6 repelling beads joined by 10 springs

Classical beads a to f move in a plane. Each of the springs ab, ad, ae, bc, bd, be, cd, ce, de, ef has the energy r²/2, and each of the 15 pairs of beads adds −ln r, r being their distance. Springs can cross. Enclose the lowest energy E₀.

Bounds are rounded outwards (lower ones down, upper ones up), the best c down, and energies in other dimensions up. Unless stated otherwise, gaps come from the printed bounds, and shares of the gap are rounded so that they add up.

For any w > 0, −ln r ≥ m(w) − wr²/2 with m = (1 + ln w)/2, and equality at w = 1/r². Giving each pair a weight w leaves Σ m(w) plus a quadratic form in the positions, with the matrix Ω = L − L(w), where L is the springs' graph Laplacian and L(w) that of the weights. So Ω ⪰ 0 proves E₀ ≥ Σ m(w).

Equal weights. The degrees are 3, 4, 3, 4, 5, 1, and det(λ − L) = λ(λ − 1)(λ − 3)(λ − 5)²(λ − 6). Its lowest nonzero root, 1, must cover the eigenvalue 6w of L(w), so w = 0.1666 (rounded down) and E₀ ≥ −5.95.

Paths. There are 10, 5 pairs at graph distances D = 1, 2. Try w = c/D². By Cauchy–Schwarz a pair's r² is at most D times the sum of r² along a shortest path, so it loads each spring there by c/D, shared equally among such paths. The loads, divided by c, are
ef: 1 + 4/2 = 3
ae ce: 1 + (4/3)/2 = 1.6667
be de: 1 + 1/2 = 1.5
ab ad bc cd: 1 + (1/3)/2 = 1.1667
bd: 1
Loads up to 1 keep Ω ⪰ 0, so c ≈ 0.3333. The unrounded c gives m ≈ −0.0493, −0.7425 and E₀ ≥ −4.21. Testing Ω directly allows c = 0.4444, for −2.05.

Free weights. E is convex in the Gram matrix of the beads, so its minimum in 5 dimensions is easy to find, and its unrounded distances give the best w, here rounded down.
pairs | D | r | w | m | r in 2D
ab ad bc cd | 1 | 1.071 | 0.872 | 0.4315 | 0.99–1.12
ae ce | 1 | 1.307 | 0.585 | 0.2319 | 1.36
bd | 1 | 0.911 | 1.2 | 0.5912 | 0.69
be de | 1 | 1.168 | 0.733 | 0.3447 | 0.82–1.50
ef | 1 | 1.855 | 0.29 | −0.1189 | 1.85
ac | 2 | 1.904 | 0.275 | −0.1455 | 1.95
af cf | 2 | 2.910 | 0.118 | −0.5685 | 2.96
bf df | 2 | 2.966 | 0.113 | −0.5902 | 2.67–3.35
Ω has the diagonal 0.278, 0.21, 0.278, 0.21, 2.074, 0.248, and exact elimination finds only the positive pivots 0.278, 0.151, 0.006, 0.02, 0.005. So E₀ ≥ 0.88. Weights of 14 digits (<0.01 s) give 0.90, and with the best of 150 descents in 2D,
0.90 ≤ E₀ ≤ 1.20.

Relative to the spring energy, which the virial theorem fixes at 7.5, the gap is 95% with equal weights, 72% with paths, 43% with the best c and 4.0% with free weights. The relaxed optimum spans 3 dimensions (numerically), with Σx² = 6.63, 1.81, 0.415 along its principal axes. The trial has Σx² = 7.22, 1.91. Of the gap, from unrounded values, 0.8% is the quadratic form Ω, and the tangents lose 99.2%, led by the rows of be (59.9%), bd (22.6%) and bf (9.1%). The best energies found in 1D (2.97) and in 3D (0.91) obey the same bound.